Keeping one direction of a positive remainder for a hindered plane rotor

(a) A plane rotor has H = −d²/dθ² + V with V = −(1/4) cos θ, on 2π-periodic functions and in units of its rotational constant. E₀ is its lowest energy among states odd in θ. Compare V with a solvable potential, then improve that bound by the Cauchy–Schwarz inequality.
(b) As in (a), with V = −(1/2) cos θ.

Bounds are rounded outwards (lower ones down, upper ones up). Percentages come from the rounded numbers as printed.

(a) Writing ψ = f(θ) sin θ turns H into −∇² + V on f, where ∇²f = f″ + 2f′ cot θ, with weight sin²θ, and V gains the constant 1. With c = cos θ ∈ [−1, 1] and the constant 1 included, V = 1 − c/4.

Without V, H₀ has the levels n(n + 2), with φ = 1 at energy e₀ = 0 and a gap Δ = 3 above it. The remainder P = V − 3/4 is nonnegative,
  V − 3/4 = 1/4 − c/4 = (1/4)(1 − c) ≥ 0
and dropping it gives E₀ ≥ 3/4.

Keep instead P ≥ |Pφ⟩⟨Pφ|/⟨P⟩ and H₀ ≥ e₀ + Δ(1 − |φ⟩⟨φ|). Their sum exceeds e₀ by at least the lower eigenvalue δ of a 2 × 2 matrix on the span of φ and Pφ, with trace Δ + ⟨P²⟩/⟨P⟩ and determinant Δ⟨P⟩. Averaging over the normalized measure, ⟨cⁿ⁺²⟩/⟨cⁿ⟩ = (n + 1)/(n + 4) and odd moments vanish, so ⟨c²⟩ = 1/4. Then
  ⟨P⟩ = ⟨−c/4 + 1/4⟩ = 1/4
  ⟨P²⟩ = ⟨c²/16 − c/8 + 1/16⟩ = 1/64 + 1/16 = 5/64
  trace = 3 + (5/64)/(1/4) = 53/16 and determinant = 3/4
so E₀ ≥ 3/4 + δ = 3/4 + 53/32 − √((53/32)² − 3/4) = 77/32 − √2041/32 > 0.99445. From above, φ itself gives E₀ ≤ 3/4 + 1/4 = 1.

Take f = 1 + 2c/25 + c²/25, so that f′ = (−2c/25 − 2/25) sin θ. With ⟨c⁴⟩ = 1/8 as well,
  norm = ⟨c⁴/625 + 4c³/625 + 54c²/625 + 4c/25 + 1⟩ = 1/5000 + 27/1250 + 1 = 5109/5000
  kinetic = ⟨−4c⁴/625 − 8c³/625 + 8c/625 + 4/625⟩ = −1/1250 + 4/625 = 7/1250
  potential = ⟨−c⁵/2500 − 19c³/1250 + 29c²/625 − 9c/100 + 1⟩ = 29/2500 + 1 = 2529/2500
and E₀ ≤ (7/1250 + 2529/2500)/(5109/5000) = 5086/5109 < 0.99550.

So 0.99445 ≤ E₀ ≤ 0.99550, a gap of 0.085% of the height above the bottom of the well (1.24). Numerically (uncertified) E₀ ≈ 0.994797. On the same scale the lower bounds 0.75000 and 0.99445 miss it by 20% and 0.028%, and the upper bounds 1.00000 and 0.99550 by 0.42% and 0.057%. The projection recovers 99.9% of what dropping P lost.

(b) With c = cos θ ∈ [−1, 1] and the constant 1 included, V = 1 − c/2.

Without V, H₀ has the levels n(n + 2), with φ = 1 at energy e₀ = 0 and a gap Δ = 3 above it. The remainder P = V − 1/2 is nonnegative,
  V − 1/2 = 1/2 − c/2 = (1/2)(1 − c) ≥ 0
and dropping it gives E₀ ≥ 1/2.

Averaging over the normalized measure, ⟨cⁿ⁺²⟩/⟨cⁿ⟩ = (n + 1)/(n + 4) and odd moments vanish, so ⟨c²⟩ = 1/4. Then
  ⟨P⟩ = ⟨−c/2 + 1/2⟩ = 1/2
  ⟨P²⟩ = ⟨c²/4 − c/2 + 1/4⟩ = 1/16 + 1/4 = 5/16
  trace = 3 + (5/16)/(1/2) = 29/8 and determinant = 3/2
so E₀ ≥ 1/2 + δ = 1/2 + 29/16 − √((29/16)² − 3/2) = 37/16 − √457/16 > 0.976402. From above, φ itself gives E₀ ≤ 1/2 + 1/2 = 1.

Take f = 1 + c/6 + c²/60, so that f′ = (−c/30 − 1/6) sin θ. With ⟨c⁴⟩ = 1/8 as well,
  norm = ⟨c⁴/3600 + c³/180 + 11c²/180 + c/3 + 1⟩ = 1/28800 + 11/720 + 1 = 3249/3200
  kinetic = ⟨−c⁴/900 − c³/90 − 2c²/75 + c/90 + 1/36⟩ = −1/7200 − 1/150 + 1/36 = 151/7200
  potential = ⟨−c⁵/7200 − c⁴/400 − c³/40 − 19c²/180 − c/6 + 1⟩ = −1/3200 − 19/720 + 1 = 28031/28800
and E₀ ≤ (151/7200 + 28031/28800)/(3249/3200) = 9545/9747 < 0.979276.

So 0.976402 ≤ E₀ ≤ 0.979276, a gap of 0.19% of the height above the bottom of the well (1.48). Numerically (uncertified) E₀ ≈ 0.9792562. On the same scale the lower bounds 0.500000 and 0.976402 miss it by 32% and 0.19%, and the upper bounds 1.000000 and 0.979276 by 1.4% and 0.0013%. The projection recovers 99.4% of what dropping P lost.